Stability against breakup of charges (−1, −1, +3, +1, −2) of masses (5, 5, 2, 2, 1) in a plane

Five point charges move in a continuous plane, with H = Σ pᵢ²/2mᵢ + Σᵢ<ⱼ qᵢqⱼ/rᵢⱼ and ħ = 1. Particles 1 to 5 have charges −1, −1, +3, +1, −2 and masses 5, 5, 2, 2, 1. E is the bottom of the spectrum, at zero total momentum, with identical particles symmetric in space. Labels such as 13 name groups of particles. Is there a bound state, and by how much?

All bounds are rounded outwards (lower ones down, upper ones up), with T rounded up. Percentages come from the printed numbers and, except the first trial function's, are rounded down.

By the HVZ theorem the continuum starts at the lowest breakup into two fragments. A trial energy proves binding only against lower bounds on those. A fragment with no attraction counts as 0, and a pair with attraction −g/r and ν = 1/mᵢ + 1/mⱼ has −2g²/ν. Triples are bounded below by a verified local energy (Barta) or by their pairs, and quadruples by a splitting into triples. Upper bounds come from Gaussians or from their own breakups. Rounded outwards:
13, 23: g = 3, ν = 0.7, energy [−25.715, −25.714]
14, 24: g = 1, ν = 0.7, energy [−2.858, −2.857]
35: g = 6, ν = 1.5, energy −48
45: g = 2, ν = 1.5, energy [−5.334, −5.333]
123: [−45.464, −45.288], at least 76% below its pair 13
124: [−3.301, −3.275], at least 14% below its pair 14
134, 234: [−25.760, −25.714], not shown to be below its pair 13
135, 235: [−57.554, −57.334], at least 19% below its pair 35
145, 245: [−5.341, −5.333], not shown to be below its pair 45
345: [−48.096, −48.000], not shown to be below its pair 35
1234: [−45.844, −45.288]
1235: [−65.151, −61.305]
1245: [−5.849, −5.333]
1345, 2345: [−58.868, −57.338]

The breakups, up to symmetry, are:
fragments | their charges | energy
1235 + 4 | −1, +1 | [−65.151, −61.305]
135 + 24 | 0, 0 | [−60.412, −60.191]
1345 + 2 | +1, −1 | [−58.868, −57.338]
124 + 35 | −1, +1 | [−51.301, −51.275]
123 + 45 | +1, −1 | [−50.798, −50.621]
345 + 12 | +2, −2 | [−48.096, −48.000]
1234 + 5 | +2, −2 | [−45.844, −45.288]
145 + 23 | −2, +2 | [−31.056, −31.047]
134 + 25 | +3, −3 | [−25.760, −25.714]
1245 + 3 | −3, +3 | [−5.849, −5.333]
125 + 34 | −4, +4 | 0
The lowest is 1235 + 4. If the lowest breakup has oppositely charged fragments, their 1/r tail binds them. So it's enough to get below the breakups whose fragments aren't oppositely charged, which lie at or above −60.412 (135 + 24). The fragments 1235 + 4 already do, so the system is bound whatever a trial function gives.

A first trial function is exp(−Σ aᵢⱼrᵢⱼ²), with a₁₃ = a₂₃ = 3.8, a₁₄ = a₂₄ = 1.2, a₃₅ = 23, a₄₅ = 0.26 and the rest zero. Its kinetic energy is Σaν ≈ (2 × 3.8 × 0.7 + 2 × 1.2 × 0.7 + 23 × 1.5 + 0.26 × 1.5) ≈ 41.9. Each ⟨1/r⟩ is √(2π/Ω), where Ω is the pair's resistance in a network of conductances aᵢⱼ: Ω₁₂ = 0.4000, Ω₁₃ = Ω₂₃ = 0.2277, Ω₁₄ = Ω₂₄ = 0.4775, Ω₁₅ = Ω₂₅ = 0.2682, Ω₃₄ = 0.4805, Ω₃₅ = 0.04305, Ω₄₅ = 0.5128. The potential energy is 3.963 − 6 × 5.253 − 2 × 3.627 + 4 × 4.840 + 3 × 3.616 − 6 × 12.08 − 2 × 3.500 ≈ −84.1. The total, about −42.2, is 35% short of −65.151.

Sums of such Gaussians, symmetrized and with every aᵢⱼ locally optimized as a random search adds terms, under a growing cap on their widths, give in ball arithmetic the upper bounds U. Margins are relative, and rounded down.
Gaussians | U | margin below −65.151 | below −61.305 (no proof) | seconds
1 | −46.6 | −28.5% | −24.0% | 0.03
4 | −60.0 | −7.91% | −2.13% | 0.1
12 | −63.1 | −3.15% | 2.92% | 0.7
35 | −64.298 | −1.31% | 4.88% | 2.1
100 | −64.549 | −0.925% | 5.29% | 7.1
300 | −64.596 | −0.852% | 5.36% | 35

The system is bound, as argued above. But U doesn't get below −65.151, so no least binding energy is proved. A separate splitting of H into triples gives E ≥ −74.43, so the binding energy is at most 13.2.

In the last trial state (⟨1/r⟩ is rounded so as to raise the energy, and ⟨r⟩ is uncertified):
pairs | qᵢqⱼ | ⟨1/r⟩ | ⟨r⟩ | ⟨r⟩ of the pair alone
12 | +1 | 7.9485 | 0.210 | –
13, 23 | −3 | 13.383 | 0.162 | 0.117
14, 24 | −1 | 4.9850 | 0.359 | 0.350
15, 25 | +2 | 7.0669 | 0.234 | –
34 | +3 | 4.1606 | 0.374 | –
35 | −6 | 13.033 | 0.164 | 0.125
45 | −2 | 4.7095 | 0.381 | 0.375
Its potential energy is thus V ≤ −129.18, and its kinetic energy is found to be T ≤ 26.064/m₁ + 26.064/m₂ + 57.837/m₃ + 4.5925/m₄ + 22.957/m₅. For other masses the same state, best dilated, gives E ≤ −V²/(4T). That proves binding if it's below each breakup whose fragments don't have opposite charges, since a 1/r tail binds any that do. For a fragment of three or more, lighter particles keep the lower bound, and ones f times as heavy at worst multiply it by f. For example:
change | T | E ≤ | those breakups ≥ | verdict
m₁ × 0.8 | 65.901 | −63.30 | −60.42 (135 + 24) | bound
m₁ × 1.25 | 63.555 | −65.64 | −74.80 (135 + 24) | undecided
m₃ × 0.8 | 71.827 | −58.08 | −60.42 (135 + 24) | undecided
m₃ × 1.25 | 58.814 | −70.93 | −74.80 (135 + 24) | undecided
m₄ × 0.8 | 65.172 | −64.01 | −59.98 (135 + 24) | bound
m₄ × 1.25 | 64.139 | −65.04 | −60.89 (135 + 24) | bound
m₅ × 0.8 | 70.337 | −59.31 | −60.42 (135 + 24) | undecided
m₅ × 1.25 | 60.006 | −69.52 | −74.80 (135 + 24) | undecided
m₁ and m₂ × 0.8 | 67.204 | −62.07 | −60.23 (135 + 24) | bound
m₁ and m₂ × 1.25 | 62.513 | −66.73 | −74.98 (135 + 24) | undecided